Quantum free energy of a tilted double well at T = 1/3

With ħ and Boltzmann's constant 1, H = p²/2 + V on the whole line, and V = (1/4)x⁴ − 2x² + x. Bound F = −T ln Z, where Z = tr e^(−H/T).

Bounds are rounded outwards (lower ones down, upper ones up), and the gaps between them come from the printed numbers, unless stated otherwise.

Take a Gaussian state centred at −2 with variances 1/6 in x and 3/2 in p. By Wick, ⟨x⁴⟩ = 241/12 and ⟨x²⟩ = 25/6, so ⟨H⟩ = 3/4 + 241/48 − 25/3 − 2 = −73/16. The variances' product is (n + ½)² = 1/4, and that Bose occupation n gives the entropy S = (n + 1)ln(n + 1) − n ln n = 0. Any state has ⟨H⟩ − TS ≥ F (Gibbs–Bogoliubov), so F ≤ −4.5625.

Oscillator states |n⟩ of frequency 3 about −2 have ⟨H⟩ = (1/24)n² + (23/8)n − 73/16, whose lowest values are −4.563, −1.646, 1.354, 4.438, 7.604. By Peierls's inequality their Boltzmann factors sum to at most Z, so all those with n ≤ 39 together give F ≤ −4.5625.

From below, V = (1/4)x² + x − 81/16 + P with P = (1/4)(x² − 9/2)² ≥ 0. Dropping P lowers every level, and leaves a harmonic well with floor −97/16 at −2 and ω² = 1/2. The floor plus T ln(2 sinh(ω/2T)), about −6.06250 + 0.31099, gives F ≥ −5.7516.

Golden–Thompson, tr e^(A+B) ≤ tr e^A e^B, puts F above its classical value: Z ≤ √(T/2π) ∫e^(−V/T). The first factor is 0.2303294, and interval arithmetic puts the integral at most 3.7378×10⁷, so F ≥ −5.3228. Keeping ω²(x + 11/6)²/2 with the kinetic energy, for ω = 1, Mehler's kernel gives Z ≤ √(ω/(2π sinh(ω/T))) ∫exp((κ(x + 11/6)² − V)/T) with κ = ω²/2 − Tω tanh(ω/2T) ≈ 0.1983. The first factor is 0.12604, and with κ unrounded the integral is at most 4.1173×10⁷, so F ≥ −5.1541.

Jensen's inequality for paths about their centroid (Feynman–Hibbs) smears V with variance 1/(12T) = 1/4 into (1/4)x⁴ − (13/8)x² + x − 29/64. The same formula then bounds Z from below, with an integral of at least 1.5379×10⁶, so F ≤ −4.2592. Binding paths to their centroid with frequency ω = 17/6 (Feynman–Kleinert) cuts the variance to v = (T/ω²)(u coth u − 1) ≈ 0.13502, where u = ω/2T, and adds T ln(sinh u/u) − ω²v/2 ≈ 0.16129. The potential is then about 0.25x⁴ − 1.797x² + x − 0.09508. Unrounded, it gives an integral of at least 3.8516×10⁶, so F ≤ −4.5652.

Another split, picked for its gap in a larger basis, is V = (3/4)x² + x − 121/16 + P with P = (1/4)(x² − 11/2)². Now keep P, and let Π project on the harmonic well's lowest states. The levels of ΠHΠ bound F from above. Replacing P by the smaller PΠ(ΠPΠ)⁻¹ΠP (Bazley–Fox) bounds it from below, and changes only finitely many harmonic levels, so the rest sum exactly. Gaps are relative to the estimated mean energy above V's minimum, Δ ≈ 1.48.
states | F ≥ | F ≤ | gap/Δ | time
2 | −5.346 | −3.239 | 142% | <0.01 s
4 | −4.692 | −4.418 | 19% | <0.01 s
6 | −4.597 | −4.518 | 5.3% | <0.01 s
8 | −4.586 | −4.554 | 2.2% | <0.01 s
12 | −4.5784 | −4.5768 | 0.11% | <0.01 s
16 | −4.57806 | −4.57783 | 0.016% | <0.01 s
24 | −4.5779975 | −4.5779953 | 0.00015% | <0.01 s
32 | −4.5779970 | −4.5779968 | 1.4×10⁻⁵% | <0.01 s
With 12 states the first levels lie in [−4.579, −4.576], [−1.89, −1.86], [−0.919, −0.913], [0.17, 0.22], [1.08, 1.19]. With the first split, 12 states would leave an unrounded gap of 1.9% of Δ.

These are the bounds on F over a range of temperatures, with each simple method's parameters chosen anew.
T | harmonic: F ≥ | classical: F ≥ | Mehler: F ≥ | 32 states | Gaussian: F ≤ | Peierls: F ≤ | Hibbs: F ≤ | Kleinert: F ≤
4/3 | −6.828 | −5.110 | −5.073 | [−4.872, −4.871] | −4.722 | −4.720 | −4.859 | −4.867
2/3 | −5.981 | −5.060 | −4.951 | [−4.593, −4.592] | −4.569 | −4.570 | −4.521 | −4.584
1/3 | −5.752 | −5.323 | −5.155 | [−4.578, −4.577] | −4.562 | −4.562 | −4.259 | −4.565
1/6 | −5.712 | −5.575 | −5.359 | [−4.578, −4.577] | −4.562 | −4.562 | −3.590 | −4.563
1/12 | −5.709 | −5.759 | −5.504 | [−4.578, −4.577] | −4.562 | −4.562 | −2.415 | −4.563